Extinction rate of a population with double branching and hopping

Each site of an infinite chain is empty (0) or holds a particle (1). Strings of adjacent sites change as follows:
1 → 0 at rate 1
010 → 111 at rate 0.25
10 → 01 and 01 → 10 at rate 1 each
Bound the gap α above the empty state: the supremum of the rates at which the mean particle number decays exponentially from every finite start.

Bounds are rounded outwards (lower ones down, upper ones up). Percentages come from the printed bounds.

Let [w] count the occurrences of a pattern w, with * for any site, and let a prime denote the expected rate of change. Empty sites can be eliminated, as in [10] = [1] − [11]. Then
[1]′ = −0.5[1] − [11] + 0.5[111]
[11]′ = 0.5[1] − 5[11] + 2.5[1*1] − 0.25[1*11] − 0.25[11*1] + 0.5[1111]
[1*1]′ = 0.25[1] + 1.5[11] − 6[1*1] + 0.25[111] + 2.5[1**1] − 0.25[1*11] − 0.25[11*1] − 0.25[1**11] + 0.25[1*111] − 0.25[11**1] + 0.25[111*1]
[111]′ = 0.25[1] − 0.5[11] + 0.5[1*1] − 5.25[111] + [1*11] + [11*1] − 0.5[11*11] + 0.5[11111]

Lower bounds. These equations need not close. It is enough to find a combination F, at least a multiple of the particle number, with F′ ≤ −γF in every finite configuration; then α ≥ γ.
- F = [1] has F′ = −0.5[1] − [11] + 0.5[111]. On the configurations 1, 11, 101, 111, 1001, 1011, 1101, 1111, −F′/F is 0.50, 1.00, 0.50, 1.00, 0.50, 0.83, 0.83, 1.00. In general −F′ − 0.5F = 0.5[11] + 0.5[011] ≥ 0, so α ≥ 0.5.
- F = 5[1] − [11] = 4[1] + [01] has F′ = −3[1] − 2.5[1*1] + 2.5[111] + 0.25[1*11] + 0.25[11*1] − 0.5[1111]. On the configurations 1, 11, 101, 111, 1001, 1011, 1101, 1111, −F′/F is 0.60, 0.67, 0.85, 0.69, 0.60, 0.80, 0.80, 0.71. In general −F′ − 0.6F = 0.6[11] + 2[101] + 0.25[0101] + 0.25[1010] ≥ 0, so α ≥ 0.6.
- F = 50[1] − 14[11] − 6[1*1] + 5[111] = 35[1] + 9[01] + 6[001] + [011] has F′ = −32.25[1] + 8.5[11] + 3.5[1*1] − 2.75[111] − 15[1**1] + 10[1*11] + 10[11*1] − 7[1111] + 1.5[1**11] − 1.5[1*111] + 1.5[11**1] − 2.5[11*11] − 1.5[111*1] + 2.5[11111]. On the configurations 1, 11, 101, 111, 1001, 1011, 1101, 1111, −F′/F is 0.65, 0.65, 0.65, 0.65, 0.80, 0.69, 0.69, 0.67. In general −F′ − 0.64F = 0.25[1] + 0.405[11] + 0.34[101] + 0.055[0110] + 12[1001] + 4.5[1011] + 5[1101] + 1.945[1111] + 1.5[01001] + 0.5[01011] + 1.5[10010] ≥ 0, so α ≥ 0.64.

Upper bounds. Ending the process once its particles span more than 3 sites only speeds the decay. The shapes 1, 11, 101, 111 then have the generator G = [[−1.25,0,0,0.25], [2,−4,2,0], [2,2,−6.5,0], [0,2,1,−5]]. The vector f = (5, 6, 4, 4) has −Gf = (5.25, 6, 4, 4) ≤ 1.05f, so α ≤ 1.05. Widths 2, 4, 6, 9, 12 with f optimized give 1.26, 0.889, 0.745, 0.682, 0.6668 (the last in 4 s).

An F with F′ ≥ −γF likewise gives α ≤ γ. Linear programs over the patterns up to each length, verified in integers, give:
length | α ≥ | α ≤ | seconds
1 | 0.500 | 1.00 | 0.2
2 | 0.613 | 0.924 | 0.2
3 | 0.647 | 0.806 | 0.2
4 | 0.6576 | 0.746 | 0.2
5 | 0.6609 | 0.710 | 0.3
6 | 0.6620 | 0.690 | 0.7
8 | 0.6625 | 0.6721 | 14

So 0.6625 ≤ α ≤ 0.6668, a width of 0.64% of the upper bound. Counts of single sites reach 75% of the upper bound.